Ground state of a quantum tree with five Dirichlet ends

The wires are CF, GI, IJ, IO of length 1; AB, BC, BE, HK, AO, CO, GO, HO of length 2; AD, FG, FH of length 4. On each, the Hamiltonian is −d²/dx². At an end marked O, ψ = 0. At the vertices A to K, ψ is continuous and its outgoing slopes add up to zero. Bound the lowest level λ₁.

Bounds are rounded outwards (lower ones down, upper ones up), and the tabulated energies are rounded up. Gaps come from the printed bounds.

The total length is 32, and cutting AD, BE, HK or IJ would isolate a part from O, so rearrangement onto an interval with one free end gives λ₁ ≥ π²/4096 ≥ 0.00240.

The torsion function w solves −w″ = 1. Its vertex values, named after the vertices, obey Σ(own − neighbour's)/ℓ = Σℓ/2, summed over a vertex's wires, of lengths ℓ:

5A − 2B − D = 16
−A + 3B − C − E = 6
−B + 4C − 2F = 5
−A + D = 8
−B + E = 2
−4C + 6F − G − H = 18
−F + 7G − 4I = 14
−F + 5H − 2K = 16
−2G + 6I − 2J = 3
−2I + 2J = 1
−H + K = 2

So (A, B, C, D, E, F, G, H, I, J, K) = (693, 834, 607, 1061, 926, 682, 302, 534, 197, 220, 626)/46.

wire | ℓ | w, with x from the first end | maximum | ∫w | ∫w²
AB | 2 | 693/46 + 233x/92 − x²/2 | 417/23 at B | 33.86 | 575
AD | 4 | 693/46 + 4x − x²/2 | 1061/46 at D | 81.59 | 1687
BC | 2 | 417/23 − 135x/92 − x²/2 | 417/23 at B | 31.99 | 516
BE | 2 | 417/23 + 2x − x²/2 | 463/23 at E | 38.93 | 758
CF | 1 | 607/46 + 49x/23 − x²/2 | 341/23 at F | 14.09 | 199
FG | 4 | 341/23 − 3x/46 − x²/2 | 341/23 at F | 48.12 | 603
FH | 4 | 341/23 + 55x/46 − x²/2 | 15.54 at x = 55/46 | 58.20 | 852
GI | 1 | 151/23 − 41x/23 − x²/2 | 151/23 at G | 5.51 | 31
HK | 2 | 267/23 + 2x − x²/2 | 313/23 at K | 25.88 | 336
IJ | 1 | 197/46 + x − x²/2 | 110/23 at J | 4.62 | 21
AO | 2 | 693/46 − 601x/92 − x²/2 | 693/46 at A | 15.73 | 162
CO | 2 | 607/46 − 515x/92 − x²/2 | 607/46 at C | 13.86 | 125
GO | 2 | 151/23 − 105x/46 − x²/2 | 151/23 at G | 7.23 | 33
HO | 2 | 267/23 − 221x/46 − x²/2 | 267/23 at H | 12.28 | 98
IO | 1 | 197/46 − 87x/23 − x²/2 | 197/46 at I | 2.22 | 6

For a positive function, the least value of −w″/w is a lower bound (Barta), so λ₁ ≥ 1/max w ≥ 0.04335. As a trial state, w gives λ₁ ≤ ∫w/∫w² ≈ 394.1/6002, at most 0.06567.

Grounding one more vertex (ψ = 0 there) gives a lowest level of at most λ₂. The new torsion function peaks at 13.476 for A, 14 for B, 56/3 for C, 16.30 for D, 18.29 for E, 201/10 for F, 22.66 for G, 761/34 for H, 22.91 for I, 22.99 for J and 909/40 for K. With A grounded it has B = 1461/167, C = 1586/167, D = 8, E = 1795/167, F = 2024/167, G = 1006/167, H = 1788/167, I = 670/167, J = 1507/334, K = 2122/167 and peaks on FH, so Barta gives λ₂ ≥ 0.0742.

With more digits, the energy of w is 394.12/6002.2 ≈ 0.065663, and its variance is 32/6002.2 − 0.065663² ≈ 0.0010197. Temple's bound is 0.065663 − 0.0010197/(0.0742 − 0.065663), which leaves nothing. Each further step solves −v″ = w and replaces w by v. The table gives its energy and variance, and Temple's bound both with λ₂ ≥ 0.0742 and with λ₂ ≥ 0.103, which an exact count of levels proves.

step | upper | variance | lower, with 0.0742 | with 0.103 | smaller gap/upper | time so far
1 | 0.06567 | 0.0010197 | no bound | 0.03835 | 42% | <1 ms
2 | 0.061866 | 7.15×10⁻⁵ | 0.05606 | 0.06012 | 2.8% | 3 ms
3 | 0.06088 | 2.2×10⁻⁵ | 0.05922 | 0.06035 | 0.87% | 4 ms
4 | 0.060543 | 7.4×10⁻⁶ | 0.06000 | 0.06036 | 0.30% | 6 ms

With the bound on λ₂ at 1.70 times the last energy, this converges slowly. On a wire of length ℓ, a solution of energy k² is fixed by its end values, which allows an exact count. The number of levels below k² is Σ⌊kℓ/π⌋ plus the number of negative Gaussian pivots of the vertex matrix with diagonal Σ cot kℓ and off-diagonals −1/sin kℓ.

Here every kℓ is below π, so only the pivots count.

k | pivots, A to K | count
0.2457 | 4.40, 4.59, 6.75, 0.255, 0.380, 1.06, 5.16, 2.67, 8.24, 1.94, 0.0023 | 0
0.2458 | 4.40, 4.58, 6.74, 0.254, 0.378, 1.05, 5.14, 2.65, 8.21, 1.93, −0.024 | 1

The count alone gives 0.060368 ≤ λ₁ ≤ 0.060418.